Weighted cluster bounds for the periodic Anderson model on the square lattice at n = 3/2

Spin-½ electrons move on an infinite two-dimensional lattice. Each site i also has a second orbital, labelled i′. The bond vectors, in the lattice basis, are (1,0), (0,1). Each site has four bonds.

  H = −Σ_bonds t T_ij + Σ_sites [U₂ d_i′ + ε′ n_i′ − v T_ii′],

with T_ij = Σ_σ (c†_iσ c_jσ + h.c.), n_i = n_i↑ + n_i↓ and d_i = n_i↑ n_i↓. Here t = 1, U₂ = 4, ε′ = −2 and v = 0.75. There are n = 3/2 electrons per site, and e is the ground-state energy per site. How well do clusters of 2 to 4 sites, and stars, bound e from below?

Bounds are rounded outwards (lower ones down, upper ones up), and levels are rounded down unless marked “about”. Unless stated otherwise, gaps and percentages come from the printed numbers.

Single bonds. Sharing each site's terms equally among its bonds writes H as a sum of two-site operators h.
  2 per cell: h = −T_12 − 0.1875(T_11′ + T_22′) + (d_1′ + d_2′) − 0.5(n_1′ + n_2′). With N = 0 to 8 electrons the lowest levels are 0, −1.0625, −2.1225, −2.6265, −3.0504, −2.6265, −2.1225, −1.0625 and 0.
A bond holds N = 3 on average, and that level lies on the levels' lower convex hull, so e ≥ 2 × [−2.6265] = −5.2530.

Stars. Give each site its own terms, with μ = −1, and half of each of its bonds. Its neighbours then enter through a single orbital 2, with hopping ½√(Σt²).
  Σt² = 4 × 1², so h = −T_12 − 0.75 T_11′ + 4 d_1′ − n_1′ + n_1, with lowest levels 0, −1.3497, −2.1705, −2.4389, −1.3093, 0.7158 and 4 for N = 0 to 6.
So e ≥ −2.4389 − 1 × 1.5 = −3.9389.

Upper bounds come from trial states. Uncorrelated sites, filled at random so as to minimize just the on-site terms, have energy about −2.5264. A Hartree–Fock state in a doubled cell (local spins up to 0.44 per orbital, hardly any net spin) gives e ≤ −3.5380. Separate strips holding 4/5 of the bonds, in matrix-product states of bond dimension 50, give e ≤ −3.3577. A gap is the distance from a lower bound to −3.5380, relative to the energy −2.5264 + 3.5380 = 1.0116 gained over the uncorrelated sites.

Anderson's clusters. Averaging a ground state over the lattice's symmetries keeps its energy and gives equivalent terms equal means. So if a cluster operator h has the same total coefficient, for each type of term, as one cell of H − μ Σ (n_i + n_i′), then e − 1.5μ = ⟨h⟩, which is at least the lowest level λ of h over all sectors of particle number and Sᶻ. Each bound has its own best μ, and a cluster's means refer to a mixture of the lowest states of h with the right density. The table gives the lower bound on e when each total is shared equally, and when the shares are optimized. Sites are named by position, so 10 is the site at (1,0).
row | sites | shape | bonds | largest sector | equal weights | optimized | gap | seconds
(a) | 00 01 10 | path | 2 | 400 | −4.6949 | −4.5371 | 99% | 0.4
(b) | 00 01 10 11 | 4-ring | 4 | 4900 | −4.2024 | −4.2024 | 66% | 1
(c) | 00 01 02 11 | star | 3 | 4900 | −4.4884 | −4.1824 | 64% | 9
At equal size, optimized (c) beats (b) despite having fewer bonds. No row reaches the star bound.

Number the sites as listed, from 1. Row (a) has bonds 12 13. In its certificate, at μ = −1.72, h is the sum over rows of the coefficient times the average of the operators.
operators | equal share | mean at equal shares (uncertified) | optimized coefficient, rounded
T_ii′, total −0.75:
  T_11′ | 1/3 | 0.43 | −0.57
  T_22′, T_33′ | 2/3 | 0.57 | −0.18
d_i′, total 4:
  d_1′ | 1/3 | 0.01 | 3.32
  d_2′, d_3′ | 2/3 | 0.005 | 0.68
n_i′, total −0.28:
  n_1′ | 1/3 | 0.75 | −0.22
  n_2′, n_3′ | 2/3 | 0.84 | −0.06
n_i, total 1.72:
  n_1 | 1/3 | 0.97 | 1.22
  n_2, n_3 | 2/3 | 0.55 | 0.5
The terms that leave no choice add −2(T_12 + T_13)/2.
With 0, 1, 2, … electrons the lowest levels are about 0.00, −0.94, −1.83, −1.90, −1.956, −1.958, −1.79, −1.53, −1.17, −0.80, 1.06, 3.56, 6.88. The proved minimum gives e ≥ −1.9578 − 1.72 × 1.5 = −4.5378. A separate certificate, not shown, has less rounded coefficients, and its own minimum over all particle numbers gives −4.5371. Equal weights let ⟨n_1⟩ exceed ⟨n_2⟩ by 0.42, and the optimum brings both to about 0.68.

Reweighting (a) gains 0.1578, or 14% of its gap at equal weights. By the unrounded bounds of separate runs, reweighting only n_i′ with n_i gives 62% of that gain, only T_ii′ gives 3% and only d_i′ gives under 1%. Reweighting all but n_i′ with n_i gives 4%, all but T_ii′ gives 62% and all but d_i′ gives 90%.

The gap 0.9991 of (a) splits among the terms of H by the difference of their uncertified means:
term | coefficient per site | mean in the bound | in the best trial state | part of the gap
T_ii′ | −0.75 | 0.5363 | 0.5967 | −0.045
T_ij | −2 | 1.2608 | 0.6552 | 1.211
d_i′ | 4 | 0.0066 | 0.0113 | 0.019
n_i′ | −2 | 0.8198 | 0.9126 | −0.186

Result: −3.9389 ≤ e ≤ −3.5380, a gap of 40%. The lower bound comes from the stars, as worked above.